Boundary terms in a cluster bound for the extended Hubbard model of poly(vinylidene vinylene)

An infinite chain of C4H4 units is modelled by one π orbital on each of the sites A, B, C, D (carbon). Each cell's bonds, with the far end's cell offset in brackets, are of three types:
  α: A–B, with t = 2.6
  β: C–D, with t = 2.6
  γ: A–C, D–A(1), with t = 2.2
Coordination numbers are 3 for A, 1 for B, and 2 for C and D.

  H = Σ_bonds [−t T_ij + V q_i q_j] + Σ_sites (U/2) q_i²,

with T_ij = Σ_σ (c†_iσ c_jσ + h.c.) and q_i = n_i − 1. Here V = 1.5 and U = 6. Energies are in eV. There is n = 1 electron per site, and e is the ground-state energy per site.

Take the cluster A0 C0 D0 A1 B1 C1, with sites numbered 1 to 6 in that order. Sites are named by position, so B1 is site B of cell 1. Which equalities between the means of equivalent operators raise its lower bound on e most, once the weights of H's own terms are optimized?

Bounds are rounded outwards (lower ones down, upper ones up). Gaps and percentages come from the printed numbers.

Averaging a ground state over the lattice's symmetries keeps its energy and gives equivalent terms equal means. The equivalent sites are C ~ D. So if a cluster operator h has the same total coefficient, for each type of term, as one cell of H, then 4e = ⟨h⟩, which is at least the lowest level λ of h over all sectors of particle number and Sᶻ. Particle–hole symmetry makes a chemical potential unnecessary. A cluster's means refer to the lowest state of h, or to a mixture if there are several. The cluster has the bonds α 45, β 23, γ 12 34 46. Equal weights give
  h = −2.6(T_23 + T_45) − (22/15)(T_12 + T_34 + T_46) + 1.5(q_1² + q_4²) + 3 q_5² + 2(q_2² + q_3² + q_6²) + 1.5(q_2 q_3 + q_4 q_5) + (q_1 q_2 + q_3 q_4 + q_4 q_6),
and e ≥ −2.35410. The largest sector has 400 states. Some of the means that should agree are (uncertified)
  q_1² 0.128, q_4² 0.403;
  q_2² 0.408, q_3² 0.380, q_6² 0.105;
  T_12 0.823, T_34 0.500, T_46 0.745;
  q_1 q_2 −0.085, q_3 q_4 −0.051, q_4 q_6 −0.075.
The optimized weights round to
  h = −2.6 T_45 − 2.6 T_23 − 0.96 T_12 − 2.29 T_34 − 1.15 T_46 − 0.01 q_1² + 3.01 q_4² + 3 q_5² + 2.61 q_2² + 3.41 q_3² − 0.02 q_6² + 1.5 q_4 q_5 + 1.5 q_2 q_3 + 0.59 q_1 q_2 + 1.7 q_3 q_4 + 0.71 q_4 q_6.
With 0, 1, 2, … electrons the lowest levels are about 18.00, 7.68, −0.34, −5.03, −8.28, −8.377, −8.378, −8.377, −8.28, −5.03, −0.34, 7.68, 18.00. The proved minimum gives e ≥ −8.37823/4 ≥ −2.09456. A separate certificate, not shown, has less rounded coefficients, and its own minimum over all particle numbers gives −2.09439.

Upper bounds come from trial states. Uncorrelated sites, filled at random so as to minimize just the on-site terms, have energy 0. A Hartree–Fock state in a doubled cell (local spins up to 0.23, hardly any net spin) gives e ≤ −1.87994. Matrix-product states of bond dimension 16, 40 and 100 give e ≤ −2.06774, −2.06994 and −2.06995. A gap is the distance from a lower bound to −2.06995, relative to the energy 2.06995 gained over the uncorrelated sites.

If operators F and G are equivalent in the lattice, a multiple of F − G may be added to h, and the best one forces ⟨F⟩ = ⟨G⟩. We write S_i for the spin at i, X_ij = Σ_σ (c†_iσ c_jσ + h.c.)(n_i,−σ − ½), S_ij = ½ c†_i σ c_j + h.c. (σ being the Pauli matrices) and R_kij = c†_k↑ c†_k↓ (c_i↓ c_j↑ + c_j↓ c_i↑) + h.c. For the five types of operator whose means disagree most, among simple ones on up to three orbitals, imposing just the most violated relation gives
  X_65 − X_35, with mean 0.085: e ≥ −2.09136;
  X_36 − X_63, with mean 0.068: e ≥ −2.09275;
  S_5·S_6 − S_3·S_5, with mean 0.035: e ≥ −2.09174;
  q_3² T_45 − q_6² T_45, with mean 0.032: e ≥ −2.09292;
  q_6² T_34 − q_3² T_46, with mean 0.029: e ≥ −2.09341.
Each step below makes such trials and keeps the best, reoptimizing all coefficients. An arrow is a translation, and ~ another symmetry.
step | F | G | their sites | ⟨F⟩, ⟨G⟩ before | both after | lower bound | its rise as a share of the starting gap
1 | X_65 | X_35 | C1 B1 ~ D0 B1 | 0.148, 0.063 | 0.063 | −2.09136 | 12%
2 | X_13 | X_42 | A0 D0 ~ A1 C0 | 0.070, 0.048 | 0.052 | −2.09086 | 2.0%
3 | R_435 | R_456 | A1 D0 B1 ~ A1 B1 C1 | 0.265, 0.250 | 0.259 | −2.09025 | 2.5%
4 | X_56 | X_53 | B1 C1 ~ B1 D0 | 0.058, 0.036 | 0.044 | −2.08975 | 2.0%
5 | S_4·S_35 | S_4·S_56 | A1 D0 B1 ~ A1 B1 C1 | −0.202, −0.214 | −0.206 | −2.08916 | 2.4%
6 | q_1 T_24 | q_4 T_13 | A0 C0 A1 ~ A1 A0 D0 | 0.052, 0.033 | 0.040 | −2.08872 | 1.8%
7 | S_4·S_6 | S_1·S_2 | A1 C1 → A0 C0 | −0.081, −0.095 | −0.086 | −2.08827 | 1.8%
8 | S_3·S_56 | S_6·S_35 | D0 B1 C1 ~ C1 D0 B1 | −0.005, −0.015 | −0.008 | −2.08812 | 0.6%
9 | q_3 T_56 | q_6 T_35 | D0 B1 C1 ~ C1 D0 B1 | 0.032, 0.021 | 0.027 | −2.08790 | 0.9%

Optimizing the weights of H's terms imposes 7 relations and gives −2.09439. Whole families, with P_ij = c†_i↑ c†_i↓ c_j↓ c_j↑ + h.c. and Y_ij = Σ_σ (c†_iσ c_jσ + h.c.)(n_i,−σ − n_j,−σ)², add to that:
family | more relations | lower bound | share of that gap closed
+ q_k² S_i·S_j | 11 | −2.08960 | 20%
+ S_i·S_j | 4 | −2.08990 | 18%
+ X_ij | 5 | −2.09035 | 17%
+ P_ij | 4 | −2.09045 | 16%
+ q_i q_j | 2 | −2.09122 | 13%
+ q_k² T_ij | 7 | −2.09223 | 8.8%
+ R_kij | 4 | −2.09285 | 6.3%
+ S_k·S_ij | 4 | −2.09295 | 5.9%
+ Y_ij | 2 | −2.09392 | 1.9%
+ q_i² q_j² | 4 | −2.09413 | 1.1%
+ q_k T_ij | 4 | −2.09432 | 0.3%
+ the families on up to two orbitals together | 21 | −2.08842 | 24%
+ the families on up to three orbitals together | 51 | −2.08698 | 30%
The first eight families' largest mismatches at the optimized weights are q_4² S_5·S_6 0.006 against q_4² S_3·S_5 −0.011; S_5·S_6 0.077 against S_3·S_5 0.042; X_65 0.148 against X_35 0.063; P_35 −0.010 against P_56 −0.028; q_3 q_5 0.006 against q_5 q_6 −0.018; q_3² T_45 0.505 against q_6² T_45 0.473; R_435 0.265 against R_456 0.249; S_3·S_56 −0.004 against S_6·S_35 −0.029.
The last row took 3 s from a warm start, and the nine chosen relations reach 88% of its gain over their starting point.

The gap 0.01703 of the best bound splits among the terms of H by the difference of their uncertified means:
term | coefficient per site | mean in the bound | in the best trial state | part of the gap
q_i² on A | 0.75 | 0.3752 | 0.3688 | −0.0048
q_i² on B | 0.75 | 0.2879 | 0.3028 | 0.0112
q_i² on C and D | 1.5 | 0.3477 | 0.3418 | −0.0089
T_ij on α bonds | −0.65 | 1.5396 | 1.6145 | −0.0487
q_i q_j on α bonds | 0.375 | −0.2270 | −0.2443 | −0.0065
T_ij on β bonds | −0.65 | 1.6230 | 1.6424 | −0.0126
q_i q_j on β bonds | 0.375 | −0.2497 | −0.2528 | −0.0012
T_ij on γ bonds | −1.1 | 0.7375 | 0.6641 | 0.0807
q_i q_j on γ bonds | 0.75 | −0.0802 | −0.0698 | 0.0078

Result: −2.08698 ≤ e ≤ −2.06995 eV, a gap of 0.82%. The lower bound comes from adding the families on up to three orbitals together, by a separate certificate that is not shown. The best mean-field energy found, −1.87994, is too high by 0.19001 to 0.20704.